The order of the levels of a one-electron model of Sg²⁵⁺

In the continuum in three dimensions, H = −½∇² + V(r) in atomic units, with V(r) = −(26 + 80/(1 + 5.7(e^(1.4r) − 1)))/r. The parameters are round model values. A level's label starts with its number of radial nodes plus ℓ + 1. In what order do the bound levels come, as 81 spin-½ particles fill them, and how short a proof does each step have?

Bounds are rounded outwards (lower ones down, upper ones up), and each staircase's heights away from the curve that it bounds, sometimes with an extra margin. Gaps between levels come from the printed numbers.

At a fixed energy ε, w = √r times the radial function obeys w″ = Qw in the variable ln r, with Q = (ℓ + ½)² + 2r²(V − ε). By Sturm's theorem its zeros count the sector's levels below ε, and raising Q can only remove zeros. So a staircase above Q can prove that one level is below ε, and a staircase below Q that the next is above. The table lists consecutive levels from a validated integration, leaving out the deepest, with the running number of states. It then gives the gap to the next level, between the middles of their intervals and relative to the lower one's binding energy, a separating ε, and the fewest steps found for the two staircases, with at most 60 each and round radii.

level | E between | states | gap | ε | steps
4p | −105.3 and −105.2 | 36 | 10% | – | none found
4d | −94.37 and −94.36 | 46 | 15% | −87 | 32 + 10
4f | −79.79 and −79.78 | 60 | 37% | −71 | 13 + 15
5s | −50.26 and −50.25 | 62 | 5.5% | – | none found
5p | −47.48 and −47.47 | 68 | 11% | – | none found
5d | −42.34 and −42.33 | 78 | 16% | −38 | 29 + 28
5f | −35.69 and −35.68 | 92 | 19% | −31 | 16 + 9
5g | −28.78 and −28.77 | 110 | 8.0% | – | none found
6s | −26.47 and −26.46 | 112 | 5.3% | – | none found
6p | −25.08 and −25.07 | 118 | – | – | –
In this model the 81 particles leave eleven places free in 5f.

Two of these pairs of staircases are written out below. On a step of height ±k², let a be k times its length in ln r. Then y = w′/w becomes k(y + k tanh a)/(k + y tanh a) for +k², and k(y − k tan a)/(k + y tan a) for −k². A finite first step starts w at y = k, and the last step adds a zero if it's entered with y < −k. A wall is an infinitely high step, which starts w at zero or ends the count. Each row gives the radius where a step ends, its height (proved in interval arithmetic), a, the new y and the zeros so far. The proof itself uses unrounded a and y.

For 4f < −71, Q = 12.25 − 52r + 142r² − 1600r/(57e^(1.4r) − 47), and a staircase above Q must give at least one zero:
r | height | a | y | zeros
0.059 | 12.26 | – | 3.501 | 0
0.087 | 3.35 | 0.7108 | 2.130 | 0
0.11 | 0.8 | 0.2098 | 1.551 | 0
0.13 | −0.78 | 0.1475 | 1.126 | 0
0.155 | −1.83 | 0.2379 | 0.6638 | 0
0.185 | −2.81 | 0.2966 | 0.1352 | 0
0.26 | −3.53 | 0.6394 | −1.198 | 0
0.3 | −2.64 | 0.2325 | −1.917 | 0
0.34 | −1.17 | 0.1354 | −2.722 | 0
0.39 | 1.43 | 0.1641 | −4.013 | 0
0.47 | 7.26 | 0.5027 | −8.950 | 0
0.69 | 33.24 | 2.214 | 6.439 | 1
∞ | wall | – | – | 1

For 5s > −71, Q = 0.25 − 52r + 142r² − 1600r/(57e^(1.4r) − 47), and a staircase below Q must give at most four zeros:
r | height | a | y | zeros
0.0007 | 0.1 | – | 0.3162 | 0
0.00165 | −0.1 | 0.2711 | 0.1787 | 0
0.0031 | −0.4 | 0.3988 | −0.07853 | 0
0.0046 | −0.7 | 0.3302 | −0.3774 | 0
0.007 | −1.2 | 0.4599 | −1.109 | 0
0.0105 | −1.9 | 0.5589 | −3.970 | 0
0.029 | −4.9 | 2.249 | −0.3785 | 1
0.041 | −6.6 | 0.8896 | −4.336 | 1
0.08 | −10.7 | 2.187 | 0.1000 | 2
0.105 | −12.5 | 0.9614 | −4.772 | 2
0.37 | −15.9 | 5.022 | 1.621 | 4
0.44 | −11.8 | 0.5952 | −0.5345 | 4
0.52 | −7.2 | 0.4483 | −2.018 | 4
0.62 | −0.2 | 0.07866 | −3.187 | 4
∞ | 11.4 | – | k ≈ 3.376 | 4

For 5f < −31, Q = 12.25 − 52r + 62r² − 1600r/(57e^(1.4r) − 47), and a staircase above Q must give at least two zeros:
r | height | a | y | zeros
0.058 | 12.3 | – | 3.507 | 0
0.087 | 3.2 | 0.7253 | 2.083 | 0
0.11 | 0.2 | 0.1049 | 1.433 | 0
0.135 | −1.7 | 0.2670 | 0.8273 | 0
0.155 | −3.5 | 0.2585 | 0.2979 | 0
0.18 | −4.7 | 0.3242 | −0.4116 | 0
0.21 | −6 | 0.3776 | −1.482 | 0
0.33 | −7.3 | 1.221 | 17.63 | 1
0.48 | −10.3 | 1.203 | 0.6112 | 1
0.56 | −8.9 | 0.4599 | −0.7866 | 1
0.63 | −7 | 0.3116 | −1.812 | 1
0.71 | −4 | 0.2391 | −2.952 | 1
0.81 | 0.9 | 0.1250 | −4.623 | 1
0.95 | 9.8 | 0.4991 | −9.976 | 1
1.35 | 48.6 | 2.450 | 7.583 | 2
∞ | wall | – | – | 2

For 5g > −31, Q = 20.25 − 52r + 62r² − 1600r/(57e^(1.4r) − 47), and a staircase below Q must give no zeros:
r | height | a | y | zeros
0.155 | 3.26 | – | 1.806 | 0
0.205 | 0.86 | 0.2593 | 1.366 | 0
0.25 | −0.68 | 0.1636 | 0.9658 | 0
0.3 | −1.85 | 0.2480 | 0.5267 | 0
0.54 | −2.76 | 0.9765 | −1.315 | 0
0.64 | −1.37 | 0.1989 | −2.004 | 0
0.76 | 1.31 | 0.1967 | −2.701 | 0
0.98 | 6.25 | 0.6356 | −3.297 | 0
∞ | 20.01 | – | k ≈ 4.473 | 0